The order of the low levels of He₄⁶⁺ (R × 3R/2 rectangle, R = 1.25 bohr)

Two electrons move in the continuum around fixed nuclei: He(1), He(2), He(3) and He(4) go round a rectangle, whose side He(1)–He(2) is R and whose side He(2)–He(3) is 3R/2, where R = 1.25. In atomic units Ĥ = h₁ + h₂ + 1/r₁₂, with h = −∇²/2 − 2/r_He(1) − 2/r_He(2) − 2/r_He(3) − 2/r_He(4). Energies omit the nuclear repulsion, 2·4/1.25 + 2·4/1.875 + 2·4/2.253 ≈ 14.217. The point group is D2h, with He(1) at (−0.94, −0.63, 0), He(2) at (−0.94, 0.63, 0), He(3) at (0.94, 0.63, 0) and He(4) at (0.94, −0.63, 0). Levels are numbered 1¹Ag, 2¹Ag, … in each sector. How much of their order can be proved?

Bounds are rounded outwards (lower ones down, upper ones up). Gaps come from the printed numbers.

The states of h below −1.88 are counted by the eigenvalues above 1 of its Birman–Schwinger kernel. Expanding that in 1540 Sturmians, with a bound on the rest, shows that eigenvalue number 21 is at most 0.965, so there are only 20: 5×ag + 4×b₃u + 3×b₂u + 2×b₁g + 3×b₁u + b₂g + b₃g + au. Gaussian orbitals |i⟩ approximate those, and 2×ag + b₂g + b₃g + 2×b₃u + b₂u more allow for correlation. Bounds on their residuals prove h ≥ Σ eᵢ|i⟩⟨i| − 1.88(1 − P), where P projects on all 27. These are the main ones used below, with their radius about the centre of charge and their e:

orbital | √⟨r²⟩ | e
1ag | 1.13 | −6.239
1b₃u | 1.27 | −5.721
1b₂u | 1.32 | −4.925
1b₁g | 1.41 | −4.446
1b₁u | 1.5 | −3.707
2ag | 1.5 | −3.536
3ag | 2.0 | −3.013

Without repulsion a configuration has its bare energy, the sum of its e. A state with an electron outside P is only known to lie above −6.239 − 1.88 = −8.119, a ceiling on every bound from these orbitals. Bazley's projection restores part of the repulsion: by Cauchy–Schwarz, 1/r₁₂ is at least the operator that is (Q r₁₂ Q)⁻¹ on a set Q of configurations and 0 elsewhere, so that replacement lowers every level. Here Q holds all 729 products, and the true Ĥ in the same space gives upper bounds (22 s). Each gap is relative to the level's distance below the one-electron ion at −6.238.

level | leading configuration (uncertified) | its bare energy | lower | upper | gap
1¹Ag | (1ag)² 92% | −6.239 − 6.239 = −12.478 | −11.722 | −11.694 | 0.51%
1³B₃u | 1ag 1b₃u over 99% | −6.239 − 5.721 = −11.960 | −11.426 | −11.416 | 0.19%
1¹B₃u | 1ag 1b₃u 97% | −6.239 − 5.721 = −11.960 | −10.946 | −10.860 | 1.9%
2¹Ag | (1b₃u)² 90% | −5.721 − 5.721 = −11.442 | −10.632 | −10.562 | 1.6%
1³B₂u | 1ag 1b₂u 98% | −6.239 − 4.925 = −11.164 | −10.582 | −10.566 | 0.37%
1¹B₂u | 1ag 1b₂u 88% | −6.239 − 4.925 = −11.164 | −10.381 | −10.330 | 1.2%
1¹B₁g | 1ag 1b₁g 51% | −6.239 − 4.446 = −10.685 | −10.207 | −10.197 | 0.25%
1³B₁g | 1ag 1b₁g 58% | −6.239 − 4.446 = −10.685 | −10.122 | −10.103 | 0.49%
2³B₁g | 1b₃u 1b₂u 58% | −5.721 − 4.925 = −10.646 | −9.963 | −9.935 | 0.76%
2³B₂u | 1b₃u 1b₁g 97% | −5.721 − 4.446 = −10.167 | −9.585 | −9.560 | 0.75%
2¹B₁g | 1b₃u 1b₂u 49% | −5.721 − 4.925 = −10.646 | −9.541 | −9.370 | 5.5%
1³B₁u | 1ag 1b₁u 98% | −6.239 − 3.707 = −9.946 | −9.368 | −9.347 | 0.68%
1¹B₁u | 1ag 1b₁u 96% | −6.239 − 3.707 = −9.946 | −9.282 | −9.238 | 1.5%
2¹B₂u | 1b₃u 1b₁g 84% | −5.721 − 4.446 = −10.167 | −9.265 | −9.124 | 4.9%
3¹Ag | (1b₂u)² 89% | −4.925 − 4.925 = −9.850 | −9.193 | −9.149 | 1.5%
1³Ag | 1ag 2ag 98% | −6.239 − 3.536 = −9.775 | −9.170 | −9.141 | 1.0%
4¹Ag | 1ag 2ag 93% | −6.239 − 3.536 = −9.775 | −9.059 | −8.973 | 3.1%
2³B₃u | 1b₂u 1b₁g 97% | −4.925 − 4.446 = −9.371 | −8.894 | −8.877 | 0.64%
1¹B₂g | 1b₃u 1b₁u 74% | −5.721 − 3.707 = −9.428 | −8.885 | −8.869 | 0.61%
1³B₂g | 1b₃u 1b₁u 87% | −5.721 − 3.707 = −9.428 | −8.868 | −8.850 | 0.69%
2³Ag | 1ag 3ag 97% | −6.239 − 3.013 = −9.252 | −8.756 | −8.737 | 0.76%

The same calculation puts every other level at −8.706 or above, so exactly 11·1 + 10·3 = 41 states lie lower, counting each level's spin and spatial degeneracy. The proved order is 1¹Ag < 1³B₃u < 1¹B₃u < {2¹Ag, 1³B₂u} < 1¹B₂u < 1¹B₁g < 1³B₁g < 2³B₁g < 2³B₂u < 2¹B₁g < 1³B₁u < {1¹B₁u, 2¹B₂u, 3¹Ag, 1³Ag} < 4¹Ag < {2³B₃u, 1¹B₂g} < 1³B₂g < 2³Ag, with chains of overlapping enclosures in braces. Within braces, 1¹B₁u lies below 3¹Ag and 1³Ag. Repulsion puts 1³B₁u below 2¹B₂u, although 1ag 1b₁u starts 0.221 above 1b₃u 1b₁g.

Separate Temple–Lehmann bounds with correlated Gaussians narrow 1¹Ag to [−11.6977813, −11.6977596], 1³B₃u to [−11.41754425, −11.41753909], 1¹B₃u to [−10.8719192, −10.8719085], 1³B₁g to [−10.105061, −10.105008] and 2³B₁g to [−9.938027, −9.937958].

Where one configuration makes up at least half of both a triplet and a singlet of the same symmetry, the best of these enclosures test Hund's rule. The means are those of the pure configuration in each spin:

configuration | levels | ⟨r₁₂⟩ | ⟨1/r₁₂⟩ | singlet − triplet | lower level
1ag 1b₃u | 1³B₃u, 1¹B₃u | 2.00, 1.11 | 0.550, 1.19 | [0.54561989, 0.54563575] | triplet
1ag 1b₂u | 1³B₂u, 1¹B₂u | 1.83, 1.38 | 0.622, 0.996 | [0.185, 0.252] | triplet
1ag 1b₁g | 1³B₁g, 1¹B₁g | 1.72, 1.61 | 0.661, 0.935 | [−0.101992, −0.091939] | singlet
1b₃u 1b₁g | 2³B₂u, 2¹B₂u | 1.96, 1.51 | 0.600, 1.01 | [0.295, 0.461] | triplet
1ag 1b₁u | 1³B₁u, 1¹B₁u | 1.85, 1.65 | 0.621, 0.768 | [0.065, 0.130] | triplet
1ag 2ag | 1³Ag, 4¹Ag | 1.78, 1.68 | 0.659, 0.858 | [0.082, 0.197] | triplet
1b₃u 1b₁u | 1³B₂g, 1¹B₂g | 1.85, 1.82 | 0.624, 0.691 | [−0.035, −0.001] | singlet